CH₃ torsion in 2-methylpyridine: the A–E splitting

The CH₃ group of 2-methylpyridine (SMILES Cc1ccccn1) turns about its C–C bond. In cm⁻¹, on 2π-periodic functions,

H = −5.46 d²/dφ² + V, V = 91(1 − cos 3φ)/2 − 9(1 − cos 6φ)/2.

V was fitted to MP2/def2-TZVP energies along a relaxed scan, and F = 5.46 comes from the reduced moment of inertia; the rounded numbers define H.

H mixes the waves exp(imφ) only within a class of m modulo 3. Let E_A and E_E be the lowest levels for m ≡ 0 and m ≡ 1, and bound δ = E_E − E_A. All claims are about this model, not about experiment.

Bounds, including derived ones, are rounded outwards (lower ones down, upper ones up). Widths, ratios and the difference of two Ritz values come from the printed numbers.

With c = cos 3φ, V = 36.5 − 45.5c + 9c² ≥ 0. The positive function exp(bc) has local energy Hψ/ψ = V + 49.14(bc − b²(1 − c²)). At b = 0.46 that is 26.10198 − 22.8956c + 19.39802c², least at c = 0.590, so by Barta's inequality both levels are at least 19.34.

In plane waves the diagonal is 5.46m² + 41, and m is coupled to m ± 3 by −22.75 and to m ± 6 by 2.25. For E_E keep the 3 waves m = −2, 1, 4, whose diagonal entries are 62.84, 46.46, 128.36. The lowest eigenvector of this block is about (0.523, 0.834, 0.176), and gives E_E ≤ 27.37.

Since V ≥ 0 and E_E ≤ 27.4, on the omitted waves H − E_E is at least the diagonal matrix 5.46m² − 27.4, which is 109.1 at m = −5, 240.14 at m = 7, 322.04 at m = −8 and 518.6 at m = 10, and larger beyond. Eliminating them (a Schur complement) therefore takes at most Σₘ H_am H_mb/(5.46m² − 27.4) from the block, as a matrix in a and b. The corners lose 22.75²/109.1 + 2.25²/322.04 = 4.7596 at m = −2 and 22.75²/240.14 + 2.25²/518.6 = 2.1650 at m = 4; the off-diagonal entries beside them lose −0.469 and −0.213, and the diagonal loses 0.0675 at m = 1. With 26.34 subtracted from its diagonal, the lowered block has the positive pivots 31.74, 4.412, 0.15. So E_E ≥ 26.34.

Keeping more waves of least |m| in each class gives:

waves | E_A | E_E | δ | width/final δ | time
1 | [−87, 41] | ≤ 46.5 | no bound | – | 3 ms
3 | [25.221, 25.521] | [26.34, 27.37] | [0.8, 2.2] | 1.0 | 9 ms
5 | [25.28309, 25.28323] | [26.64443, 26.64499] | [1.36120, 1.36190] | 0.00051 | 20 ms
7 | [25.283103, 25.283114] | [26.644496, 26.644527] | [1.361382, 1.361424] | 3.1×10⁻⁵ | 30 ms

With 1 wave the omitted floor, 21.84 at |m| = 2, is not above the rounded upper bound 46.5, so E_E has no Schur bound. Barta's bound misses E_A by 5.9, or 4.3 times δ, and the Schur bound overtakes it with 3 waves. The two levels' brackets separate with 3 waves. The difference of two Ritz values is no bound: with 1 wave it is 5.5. For 2-methylpyridine the splitting is 40.813 to 40.815 GHz, 0.249 of the free rotor's value 5.46 cm⁻¹.

Changing one thing at a time:

change | waves | E_A | δ | lower end/1.361382
CD₃ (F = 2.83) | 9 | [19.003, 19.004] | [0.1668, 0.1669] | 0.123
CT₃ (F = 1.96) | 11 | [15.923, 15.924] | [0.03690, 0.03691] | 0.0271
cos 6φ term dropped | 7 | [29.095, 29.096] | [1.28051, 1.28055] | 0.941
coefficient 91 lowered to 77 | 7 | [22.151, 22.152] | [1.781, 1.782] | 1.31
coefficient 91 raised to 100 | 7 | [27.141, 27.142] | [1.147, 1.148] | 0.843

Without the term in cos 6φ H is Mathieu's operator with q = 91/49.14 ≈ 1.85185. The deep-well formula 294.84·√(2/π)·q^(3/4)·exp(−4√q) gives 1.615, which is 1.26 times the certified 1.28051.

Gaps and ratios use the printed bounds unless stated. Intermediate decimals and uncertified values are each rounded from full precision. The final splitting is the row with 7 waves.